A massless particle in the log-cosh potential: local-energy bounds for a nonlocal operator

In the continuum in three dimensions (ħ = c = 1), H = |p| + V(r), where |p| = √(−∇²) and V = 20 ln(cosh(r)). Bound the lowest level E for ℓ = 0, ℓ = 1 and ℓ = 3. Gaps are relative to the kinetic energy.

Bounds are rounded outwards (lower ones down, upper ones up). Gaps come from the printed numbers.

Dividing out r^ℓ turns each sector into the radial problem in D = 3 + 2ℓ dimensions. The kernel of |p| is negative off the diagonal, so Barta's inequality survives: E ≥ inf L, with L = V + (|p|ψ)/ψ, for any positive ψ. Take ψ = z^h Q(z), with z = a²/(a² + r²), h = (D + 1)/2 and a polynomial Q. Since z^h is the Poisson kernel, |p| acts on it by a derivative in a, and further derivatives give |p|z^(h+j) = z^h Tⱼ(z)/a, with T₀ = 2hz − 1 and Tⱼ₊₁ = Tⱼ + [Tⱼ/2 − (1 − z)(hTⱼ + zTⱼ′)]/(h + j). For each number of terms, a is chosen anew and linear programs choose Q, which is rounded to integers, and interval arithmetic proves each infimum. The tables show L at a few radii, the Ritz upper bound from the same functions, and the gap between the two bounds.

For ℓ = 0, D = 3, and the recursion starts with T₀ = −1 + 4z, T₁ = −1/4 − 2z + 6z², T₂ = −1/8 − z/2 − 3z² + 8z³ and T₃ = −5/64 − z/4 − 3z²/4 − 4z³ + 10z⁴.
- a = 0.6 and Q = 1 give L = V + (−5 + 20z)/3 ≥ 4.5, tightest at r ≈ 0.37. This ψ has ⟨|p|⟩ = 5/2 and ⟨V⟩ ≈ 3.1178.
- a = 0.8 and Q = 1 + 3054z give L = V + (−7645 − 61040z + 183240z²)/(8Q) ≥ 4.6, tightest at r ≈ 0.28.
- a = 1 and Q = 12 − 53z + 69z² give L = V + (−59 + 956z − 4200z² + 4416z³)/(8Q) ≥ 4.919, tightest at r ≈ 0.37.
- a = 0.8 and Q = 6 − 54z + 179z² − 84z³ give L = V + (−665 + 5080z − 63840z² + 141440z³ − 67200z⁴)/(64Q) ≥ 4.925, tightest at r ≈ 0 and 0.51.
- a = 1.2 and Q = 120 − 1139z + 4244z² − 7495z³ + 6118z⁴ − 1240z⁵ give L ≥ 4.9533, tightest at r ≈ 0.35 and 0.75.
terms | L(0.08) | L(0.2) | L(0.4) | L(1) | L(2) | lower | upper | gap | lower bound's time
1 | 4.95 | 4.73 | 4.51 | 8.77 | 25.38 | 4.5 | 5.618 | 34% | 10 ms
2 | 4.67 | 4.62 | 4.67 | 8.30 | 22.78 | 4.6 | 5.029 | 13% | 0.2 s
3 | 4.964 | 4.942 | 4.921 | 5.085 | 26.49 | 4.919 | 4.9772 | 1.8% | 0.2 s
4 | 4.933 | 4.958 | 4.940 | 5.293 | 19.01 | 4.925 | 4.9574 | 1.0% | 0.3 s
6 | 4.9572 | 4.9551 | 4.9537 | 5.0162 | 16.75 | 4.9533 | 4.95633 | 0.093% | 0.6 s
With up to eight terms Ritz reaches 4.95629, which leaves a gap of 0.092% of the kinetic energy, itself about 3.25.

For ℓ = 1, D = 5, and the recursion starts with T₀ = −1 + 6z, T₁ = −1/6 − 2z + 8z², T₂ = −1/16 − 3z/8 − 3z² + 10z³ and T₃ = −1/32 − 3z/20 − 3z²/5 − 4z³ + 12z⁴.
- a = 0.6 and Q = 1 give L = V + (−5 + 30z)/3 ≥ 6.63, tightest at r ≈ 0.52. This ψ has ⟨|p|⟩ = 25/6 and ⟨V⟩ ≈ 3.2440.
- a = 0.8 and Q = 1 + 3416z give L = V + (−8555 − 102390z + 409920z²)/(12Q) ≥ 6.78, tightest at r ≈ 0.45.
- a = 1 and Q = 11 − 54z + 75z² give L = V + (−107 + 2334z − 10512z² + 12000z³)/(16Q) ≥ 7.056, tightest at r ≈ 0.49.
- a = 1.2 and Q = 965 − 8849z + 32095z² − 56509z³ + 46704z⁴ − 11500z⁵ give L ≥ 7.1013, tightest at r ≈ 0.41 and 0.79.
- With four terms the search removed under 15% of the error, so no bound is listed.
terms | L(0.1) | L(0.3) | L(0.6) | L(1.2) | L(3) | lower | upper | gap | lower bound's time
1 | 8.16 | 7.22 | 6.74 | 12.21 | 44.90 | 6.63 | 7.411 | 17% | 9 ms
2 | 7.23 | 6.92 | 6.98 | 11.77 | 41.23 | 6.78 | 7.144 | 7.8% | 0.1 s
3 | 7.236 | 7.122 | 7.077 | 8.036 | 46.51 | 7.056 | 7.1201 | 1.4% | 0.2 s
6 | 7.1071 | 7.1024 | 7.1030 | 7.242 | 46.93 | 7.1013 | 7.10425 | 0.063% | 0.9 s
With up to eight terms Ritz reaches 7.10417, which leaves a gap of 0.062% of the kinetic energy, itself about 4.65.

For ℓ = 3, D = 9, and the recursion starts with T₀ = −1 + 10z, T₁ = −1/10 − 2z + 12z², T₂ = −1/40 − z/4 − 3z² + 14z³ and T₃ = −1/112 − z/14 − 3z²/7 − 4z³ + 16z⁴.
- a = 0.8 and Q = 1 give L = V + (−5 + 50z)/4 ≥ 10.12, tightest at r ≈ 0.55. This ψ has ⟨|p|⟩ = 45/8 and ⟨V⟩ ≈ 5.6108.
- a = 0.8 and Q = 1 + 4043z give L = V + (−4053 − 80760z + 485160z²)/(8Q) ≥ 10.28, tightest at r ≈ 0.64.
- a = 1 and Q = 5 − 31z + 52z² give L = V + (−16 + 495z − 2640z² + 3640z³)/(5Q) ≥ 10.511, tightest at r ≈ 0.66.
- a = 1 and Q = 3 − 16z + 27z² − 11z³ give L = V + (−1107 + 31380z − 150240z² + 236320z³ − 98560z⁴)/(560Q) ≥ 10.585, tightest at r ≈ 0.53 and 0.96.
terms | L(0.12) | L(0.4) | L(0.8) | L(1.5) | L(4) | lower | upper | gap | lower bound's time
1 | 11.12 | 10.31 | 10.82 | 18.63 | 65.37 | 10.12 | 11.236 | 16% | 9 ms
2 | 12.19 | 10.90 | 10.57 | 17.37 | 61.00 | 10.28 | 10.654 | 5.4% | 0.1 s
3 | 11.304 | 10.788 | 10.583 | 13.158 | 66.43 | 10.511 | 10.622 | 1.6% | 0.3 s
4 | 10.597 | 10.594 | 10.612 | 18.966 | 66.36 | 10.585 | 10.6213 | 0.53% | 0.3 s
With up to eight terms Ritz reaches 10.6166, which leaves a gap of 0.46% of the kinetic energy, itself about 6.91.

The step from ℓ = 0 to ℓ = 1 is between 2.1450 and 2.1509.